The curvature of the energy in N for the spin-1/2 XXZ model on a strip of three triangles

The bonds ⟨ij⟩ are 1–2, 1–3, 2–3, 2–4, 3–4, 3–5, 4–5. H = Σ J [Δ SᵢᶻSⱼᶻ − SᵢˣSⱼˣ − SᵢʸSⱼʸ], in the sector whose total Sᶻ is N below its maximum. With E(N) the lowest eigenvalue, is G = E(N + 1) + E(N − 1) − 2E(N) positive?
  (a) N = 2; J = 8 on 1–3, 3–5 and 4 elsewhere; Δ = 1
  (b) N = 2; J = 4 on 1–3, 2–4, 3–5 and 8 elsewhere; Δ = 1/2

Bounds are rounded outwards (lower ones down, upper ones up). Percentages come from the rounded numbers as printed.

(a) Take N = 1. No off-diagonal element is positive, so by Perron–Frobenius some ground state is nonnegative and has every symmetry. Up to the site permutation (1 5)(2 4), the amplitudes (with their weights) are ψ₁ on ↓↑↑↑↑ (2), ψ₂ on ↑↓↑↑↑ (2), ψ₃ on ↑↑↓↑↑ (1). The weight w counts the configurations that share an amplitude. H is symmetric for the squared norm Σ wψ², and ⟨H⟩ = Σ wψ(Hψ)/Σ wψ². On the amplitudes, H acts as
  (Hψ)₁ = 3ψ₁ − 2ψ₂ − 4ψ₃
  (Hψ)₂ = −2ψ₁ + ψ₂ − 2ψ₃
  (Hψ)₃ = −8ψ₁ − 4ψ₂ − 3ψ₃
For any positive ψ, the lowest level is a weighted average of the entry-by-entry ratios Hψ/ψ, as the overlap of ψ with that nonnegative ground state shows. So the least ratio is a lower bound (Barta), while ⟨H⟩ is an upper bound. ψ = (13, 10, 30) gives Hψ = (−101, −76, −234), with ratios of about −7.77, −7.6, −7.8. The least gives E(1) ≥ −39/5 = −7.8, and ⟨H⟩ = (−2626 − 1520 − 7020)/(338 + 200 + 900) = −5583/719 ≤ −7.7649.

Take N = 2. The amplitudes (with their weights) are ψ₁ on ↓↓↑↑↑ (2), ψ₂ on ↓↑↓↑↑ (2), ψ₃ on ↓↑↑↓↑ (2), ψ₄ on ↓↑↑↑↓ (1), ψ₅ on ↑↓↓↑↑ (2), ψ₆ on ↑↓↑↓↑ (1). Now
  (Hψ)₁ = ψ₁ − 2ψ₂ − 2ψ₃ − 4ψ₅
  (Hψ)₂ = −2ψ₁ − ψ₂ − 2ψ₃ − 4ψ₄ − 2ψ₅
  (Hψ)₃ = −2ψ₁ − 2ψ₂ − 3ψ₃ − 2ψ₄ − 4ψ₅ − 2ψ₆
  (Hψ)₄ = −8ψ₂ − 4ψ₃ − 3ψ₄
  (Hψ)₅ = −4ψ₁ − 2ψ₂ − 4ψ₃ − 7ψ₅ − 2ψ₆
  (Hψ)₆ = −4ψ₃ − 4ψ₅ + ψ₆
ψ = (17, 21, 29, 26, 38, 18) gives Hψ = (−235, −293, −403, −362, −528, −250), with ratios of about −13.82, −13.95, −13.90, −13.92, −13.89, −13.89. The least gives E(2) ≥ −293/21 ≥ −13.9524, and ⟨H⟩ = (−7990 − 12306 − 23374 − 9412 − 40128 − 4500)/(578 + 882 + 1682 + 676 + 2888 + 324) = −9771/703 ≤ −13.8990.

Take N = 3. The amplitudes (with their weights) are ψ₁ on ↓↓↓↑↑ (2), ψ₂ on ↓↓↑↓↑ (2), ψ₃ on ↓↓↑↑↓ (2), ψ₄ on ↓↑↓↓↑ (2), ψ₅ on ↓↑↓↑↓ (1), ψ₆ on ↑↓↓↓↑ (1). Now
  (Hψ)₁ = ψ₁ − 2ψ₂ − 4ψ₃ − 2ψ₄
  (Hψ)₂ = −2ψ₁ − ψ₂ − 2ψ₃ − 2ψ₄ − 4ψ₆
  (Hψ)₃ = −4ψ₁ − 2ψ₂ − 7ψ₃ − 4ψ₄ − 2ψ₅
  (Hψ)₄ = −2ψ₁ − 2ψ₂ − 4ψ₃ − 3ψ₄ − 2ψ₅ − 2ψ₆
  (Hψ)₅ = −4ψ₃ − 4ψ₄ + ψ₅
  (Hψ)₆ = −8ψ₂ − 4ψ₄ − 3ψ₆
ψ = (17, 21, 38, 29, 18, 26) gives Hψ = (−235, −293, −528, −403, −250, −362), with ratios of about −13.82, −13.95, −13.89, −13.90, −13.89, −13.92. The least gives E(3) ≥ −293/21 ≥ −13.9524, and ⟨H⟩ = (−7990 − 12306 − 40128 − 23374 − 4500 − 9412)/(578 + 882 + 2888 + 1682 + 324 + 676) = −9771/703 ≤ −13.8990.

Hence G ≥ −13.9524 − 7.8 − 2·(−13.899) = 6.0456 and G ≤ −13.899 − 7.7649 − 2·(−13.9524) = 6.2409, a range of 3.2% of the uncertified numerical value 6.134. So G > 0, and at any chemical potential μ strictly between −6.099 and −0.0534, E − μN is lower at N = 2 than at 1 or 3.

(b) Take N = 1. Up to the site permutation (1 5)(2 4), the amplitudes (with their weights) are ψ₁ on ↓↑↑↑↑ (2), ψ₂ on ↑↓↑↑↑ (2), ψ₃ on ↑↑↓↑↑ (1). Now
  (Hψ)₁ = (5/2)ψ₁ − 4ψ₂ − 2ψ₃
  (Hψ)₂ = −4ψ₁ − (3/2)ψ₂ − 4ψ₃
  (Hψ)₃ = −4ψ₁ − 8ψ₂ − (1/2)ψ₃
ψ = (7, 12, 15) gives Hψ = (−121/2, −106, −263/2), with ratios of about −8.64, −8.83, −8.77. The least gives E(1) ≥ −53/6 ≥ −8.8334, and ⟨H⟩ = (−847 − 2544 − 3945/2)/(98 + 288 + 225) ≤ −8.7782.

Take N = 2. The amplitudes (with their weights) are ψ₁ on ↓↓↑↑↑ (2), ψ₂ on ↓↑↓↑↑ (2), ψ₃ on ↓↑↑↓↑ (2), ψ₄ on ↓↑↑↑↓ (1), ψ₅ on ↑↓↓↑↑ (2), ψ₆ on ↑↓↑↓↑ (1). Now
  (Hψ)₁ = (3/2)ψ₁ − 4ψ₂ − 2ψ₃ − 2ψ₅
  (Hψ)₂ = −4ψ₁ − (3/2)ψ₂ − 4ψ₃ − 2ψ₄ − 4ψ₅
  (Hψ)₃ = −2ψ₁ − 4ψ₂ − (5/2)ψ₃ − 4ψ₄ − 2ψ₅ − 4ψ₆
  (Hψ)₄ = −4ψ₂ − 8ψ₃ − (1/2)ψ₄
  (Hψ)₅ = −2ψ₁ − 4ψ₂ − 2ψ₃ − (7/2)ψ₅ − 4ψ₆
  (Hψ)₆ = −8ψ₃ − 8ψ₅ − (5/2)ψ₆
ψ = (11, 21, 28, 21, 24, 32) gives Hψ = (−343/2, −651/2, −436, −637/2, −374, −496), with ratios of about −15.59, −15.5, −15.57, −15.17, −15.58, −15.5. The least gives E(2) ≥ −343/22 ≥ −15.5910, and ⟨H⟩ = (−3773 − 13671 − 24416 − 13377/2 − 17952 − 15872)/(242 + 882 + 1568 + 441 + 1152 + 1024) ≤ −15.5156.

Take N = 3. The amplitudes (with their weights) are ψ₁ on ↓↓↓↑↑ (2), ψ₂ on ↓↓↑↓↑ (2), ψ₃ on ↓↓↑↑↓ (2), ψ₄ on ↓↑↓↓↑ (2), ψ₅ on ↓↑↓↑↓ (1), ψ₆ on ↑↓↓↓↑ (1). Now
  (Hψ)₁ = (3/2)ψ₁ − 4ψ₂ − 2ψ₃ − 2ψ₄
  (Hψ)₂ = −4ψ₁ − (3/2)ψ₂ − 4ψ₃ − 4ψ₄ − 2ψ₆
  (Hψ)₃ = −2ψ₁ − 4ψ₂ − (7/2)ψ₃ − 2ψ₄ − 4ψ₅
  (Hψ)₄ = −2ψ₁ − 4ψ₂ − 2ψ₃ − (5/2)ψ₄ − 4ψ₅ − 4ψ₆
  (Hψ)₅ = −8ψ₃ − 8ψ₄ − (5/2)ψ₅
  (Hψ)₆ = −4ψ₂ − 8ψ₄ − (1/2)ψ₆
ψ = (11, 21, 24, 28, 32, 21) gives Hψ = (−343/2, −651/2, −374, −436, −496, −637/2), with ratios of about −15.59, −15.5, −15.58, −15.57, −15.5, −15.17. The least gives E(3) ≥ −343/22 ≥ −15.5910, and ⟨H⟩ = (−3773 − 13671 − 17952 − 24416 − 15872 − 13377/2)/(242 + 882 + 1152 + 1568 + 1024 + 441) ≤ −15.5156.

Hence G ≥ −15.591 − 8.8334 − 2·(−15.5156) = 6.6068 and G ≤ −15.5156 − 8.7782 − 2·(−15.591) = 6.8882, a range of 4.2% of the numerical value 6.738. So G > 0, and at any chemical potential μ strictly between −6.6822 and −0.0754, E − μN is lower at N = 2 than at 1 or 3.